The Mg–Al spin correlation in MgAl from energy bounds alone

MgAl has a bond of 2.94 Å, with z pointing from Mg to Al. Ĥ is the Coulomb Hamiltonian of 5 electrons (20 more are frozen) in 8 orbitals: 7σ² 8σ² 3π¹ of Hartree–Fock (ROHF) in cc-pVTZ, and the 5 virtual combinations closest to the ANO-RCC-MB space. Its rounded integrals define a finite-basis problem, not the continuum one. Energies are in mEh, with totals counted from E(ROHF) = −441.486 Eh. The spin-averaged Fock levels are 7σ −414 (77% on Al), 8σ −249 (69% on Mg), 3π −72/26, 9σ 22 (53% on Mg), 4π 91/104 and 10σ 214 (55% on Mg). Percentages are uncertified weights of orbitals on atoms and, below, of vectors in excitations i → a of the ROHF determinant (only the largest are listed).

ψ is the lowest of 252 ²B₁ states (in C₂v), and A is the Mg–Al spin correlation, the scalar product of the valence spins on the two atoms. Operators are projected on these states. Atomic orbitals are the valence ANO-RCC-MB functions, projected on the active orbitals and Löwdin-orthogonalized. Enclose ⟨A⟩ in ψ from the concavity of the lowest energy of Ĥ + λA, using a sharp floor under the second level and these trial states, found anew at each λ in fixed orbitals: configuration interaction truncated by excitation rank. Bounds are rounded outwards. Widths are taken from the printed bounds; other table entries, intermediate steps and diagnostics use unrounded values.

As exceptions, the worked example's bounds on ⟨A⟩, its δ and each λ* come from the printed numbers. The Ritz bound U is rounded up, and Temple's L down.

The ROHF value is −0.347. A's spectrum lies between A₋ = −2.5 and A₊ = 0. With ψ as a trial state, the lowest ²B₁ level of Ĥ + λ(A + 0.35) obeys E₀(λ) ≤ E₀(0) + λ(⟨A⟩ + 0.35). So ⟨A⟩ is enclosed by a Ritz bound U ≥ E₀(0) and Temple's L = E − σ²/(β − E) ≤ E₀(±λ), where E and σ are a trial state's mean energy and spread. β is the second level (at λ = 0, 41% 8σ → 9σ) rounded down, and is proved by an untimed Cholesky factorization after lifting the lowest state. λ is in mEh.

CISDTQ (233 functions) has U = −52.937. At λ = 10, L = −54.1925 − 4.1034²/(19 + 54.1925) ≈ −54.423, so ⟨A⟩ ≥ −0.35 + (−54.423 + 52.937)/10 ≈ −0.499. At λ = −10, L = −52.1638 − 3.6717²/(28 + 52.1638) ≈ −52.332, so ⟨A⟩ ≤ −0.35 + (−52.937 + 52.332)/10 ≈ −0.410.
λ | E | σ | β | L | ⟨A⟩
−50 | −52.594 | 3.07 | 41 | −52.695 | ≤ −0.354
−20 | −51.798 | 3.48 | 32 | −51.943 | ≤ −0.399
−10 | −52.164 | 3.67 | 28 | −52.332 | ≤ −0.410
−5 | −52.496 | 3.77 | 26 | −52.677 | ≤ −0.402
0 | −52.938 | 3.88 | 24 | −53.134 | –
5 | −53.500 | 3.99 | 21 | −53.714 | ≥ −0.506
10 | −54.193 | 4.10 | 19 | −54.423 | ≥ −0.499
20 | −56.016 | 4.33 | 14 | −56.284 | ≥ −0.518
50 | −66.007 | 4.88 | −5 | −66.397 | ≥ −0.620

Summed over excited states, the uncertified curvature −E₀″(0) is χ = 2×0.259²/97 (59% 8σ → 9σ) + 2×0.413²/163 (23% 8σ → 9σ) + 2×0.206²/189 (37% 8σ² → 3π²) + 2×0.155²/343 (28% 8σ → 10σ) + … ≈ 0.00480. If the uncertainty δ = U − L(0) = 0.197 and χ stayed constant, ±λ would give a width of 2δ/λ + χλ, which is least, 0.087, at λ* = √(0.394/0.00480) ≈ 9.1. Of the actual 0.089, rounding aside, about 55% comes from curvature, 42% from the errors of L and the rest from the error of U.

For each trial space, trying round λ in a range set by λ*, the excitation gap and A's spread, and with the width in units of 0.103, the distance from ROHF's −0.347 to the uncertified true −0.450:
trial | dimension | ms each | δ | λ* | best λ tried | lower | upper | width
ROHF | 1 | <0.1 | 940 | 630 | 20, −200 | A₋ | A₊ | 24
CIS | 10 | 0.3 | 880 | 610 | 20, −200 | A₋ | A₊ | 24
CISD | 60 | 0.5 | 30 | 110 | 50, −200 | −1.8 | 0.0 | 17
CISDT | 154 | 1 | 23 | 98 | 50, −200 | −1.3 | −0.1 | 12
CISDTQ | 233 | 3 | 0.20 | 9.1 | ±10 | −0.499 | −0.410 | 0.86

The ROHF value, −0.3473, is first excluded by CISDTQ, and that proves that correlation in this space lowers ⟨A⟩ by 0.062 to 0.152. ⟨A⟩ is negative, as CISDT is the first to prove.

Varying Mg–Al, with new orbitals but λ kept near its best value above, CISDTQ gives:
Mg–Al | ROHF value | β − U | δ | λ | lower | upper
2.60 Å | −0.47 | 77 | 0.30 | ±10 | −0.68 | −0.56
2.94 Å | −0.35 | 77 | 0.20 | ±10 | −0.499 | −0.410
3.40 Å | −0.2 | 76 | 0.070 | 5, −10 | −0.264 | −0.220
4.00 Å | −0.09 | 85 | 0.0098 | ±5 | −0.0907 | −0.0818
4.70 Å | −0.03 | 96 | 0.0012 | ±5 | −0.0257 | −0.0241

So ⟨A⟩ rises at each step from 2.60 Å to 4.70 Å.